Temple's inequality by Wick ordering in two dimensions

(a) A particle in two dimensions has H = −∇² + V with V = x²y²/5 + 4x² + y² (ħ²/2m = 1). E₀ is its lowest energy. Enclose E₀ from the mean and variance of H in a Gaussian.
(b) As in (a), with V = x²y²/4 + 4x² + y².
(c) As in (a), with V = 2x²y² + 4x² + y².

Bounds are rounded outwards (lower ones down, upper ones up), and energy variances are rounded up. Gaps and percentages come from the rounded numbers as printed.

(a) The ground state is unchanged by every reversal of coordinates that keeps V; let E₁ be the next such level. With V₀ = 4x² + y²,
  V − V₀ = x²y²/5
V₀'s first such excited state is the one that grows as y² times its Gaussian, at 2 + 1 + 2 + 2 = 7, so E₁ ≥ 7 = ρ. If E₁ ≥ ρ, then (H − E₀)(H − ρ) ≥ 0, so a state of mean energy η < ρ and variance σ² gives Temple's bounds η − σ²/(ρ − η) ≤ E₀ ≤ η.

If a Gaussian φ² gives x the variance α, the Wick powers :x²: = x² − α, :x³: = x³ − 3αx and :x⁴: = x⁴ − 6αx² + 3α² are orthogonal, with ⟨(:xⁿ:)²⟩ = n!αⁿ. Mixed powers are their products. In them, the constant term of Hφ/φ is η and the rest gives σ².

Take φ = e^(−x² − y²/2), with variances (1/4, 1/2). Then
  Hφ/φ = x²y²/5 + 3
    = (1/5):x²y²: + (1/10):x²: + (1/20):y²: + 121/40
  σ² = (1/5)²(1/16) + (1/10)²(1/8) + (1/20)²(1/2) ≤ 0.005
with 50% of that from :x²y²:. So η = 121/40 and E₀ ≥ 121/40 − 0.005/(7 − 121/40) = 19231/6360 > 3.02374.

So 3.02374 ≤ E₀ ≤ 3.02500, a gap of 0.042% of the zero-point energy. Numerically (uncertified) E₀ ≈ 3.024363. On the same scale the lower bound misses it by 0.021%, and the upper by 0.021%.

(b) With V₀ = 4x² + y²,
  V − V₀ = x²y²/4
V₀'s first such excited state is the one that grows as y² times its Gaussian, at 2 + 1 + 2 + 2 = 7, so E₁ ≥ 7 = ρ.

Take φ = e^(−x² − y²/2), with variances (1/4, 1/2). Then
  Hφ/φ = x²y²/4 + 3
    = (1/4):x²y²: + (1/8):x²: + (1/16):y²: + 97/32
  σ² = (1/4)²(1/16) + (1/8)²(1/8) + (1/16)²(1/2) ≤ 0.00782
with 50% of that from :x²y²:. So η = 97/32 and E₀ ≥ 97/32 − 0.00782/(7 − 97/32) > 3.02927.

So 3.02927 ≤ E₀ ≤ 3.03125, a gap of 0.065% of the zero-point energy. Numerically (uncertified) E₀ ≈ 3.030269. On the same scale the lower bound misses it by 0.033%, and the upper by 0.032%.

(c) With V₀ = 4x² + y²,
  V − V₀ = 2x²y²
V₀'s first such excited state is the one that grows as y² times its Gaussian, at 2 + 1 + 2 + 2 = 7, so E₁ ≥ 7 = ρ.

Take φ = e^(−x² − y²/2), with variances (1/4, 1/2). Then
  Hφ/φ = 2x²y² + 3
    = 2:x²y²: + :x²: + (1/2):y²: + 13/4
  σ² = 2²(1/16) + (1/8) + (1/2)²(1/2) ≤ 0.5
with 50% of that from :x²y²:. So η = 13/4 and E₀ ≥ 13/4 − 0.5/(7 − 13/4) = 187/60 > 3.116.

Take φ = e^(−9x²/8 − 5y²/8), with variances (2/9, 2/5). Then
  Hφ/φ = 2x²y² − 17x²/16 − 9y²/16 + 7/2
    = 2:x²y²: − (21/80):x²: − (17/144):y²: + 193/60
  σ² = 2²(64/2025) + (21/80)²(8/81) + (17/144)²(8/25) ≤ 0.138
with 92% of that from :x²y²:. So η = 193/60 and E₀ ≥ 193/60 − 0.138/(7 − 193/60) > 3.180.

So 3.180 ≤ E₀ ≤ 3.217, a gap of 1.2% of the zero-point energy. Numerically (uncertified) E₀ ≈ 3.2061. On the same scale the lower bounds 3.116 and 3.180 miss it by 2.8% and 0.81%, and the upper bounds 3.250 and 3.217 by 1.4% and 0.34%.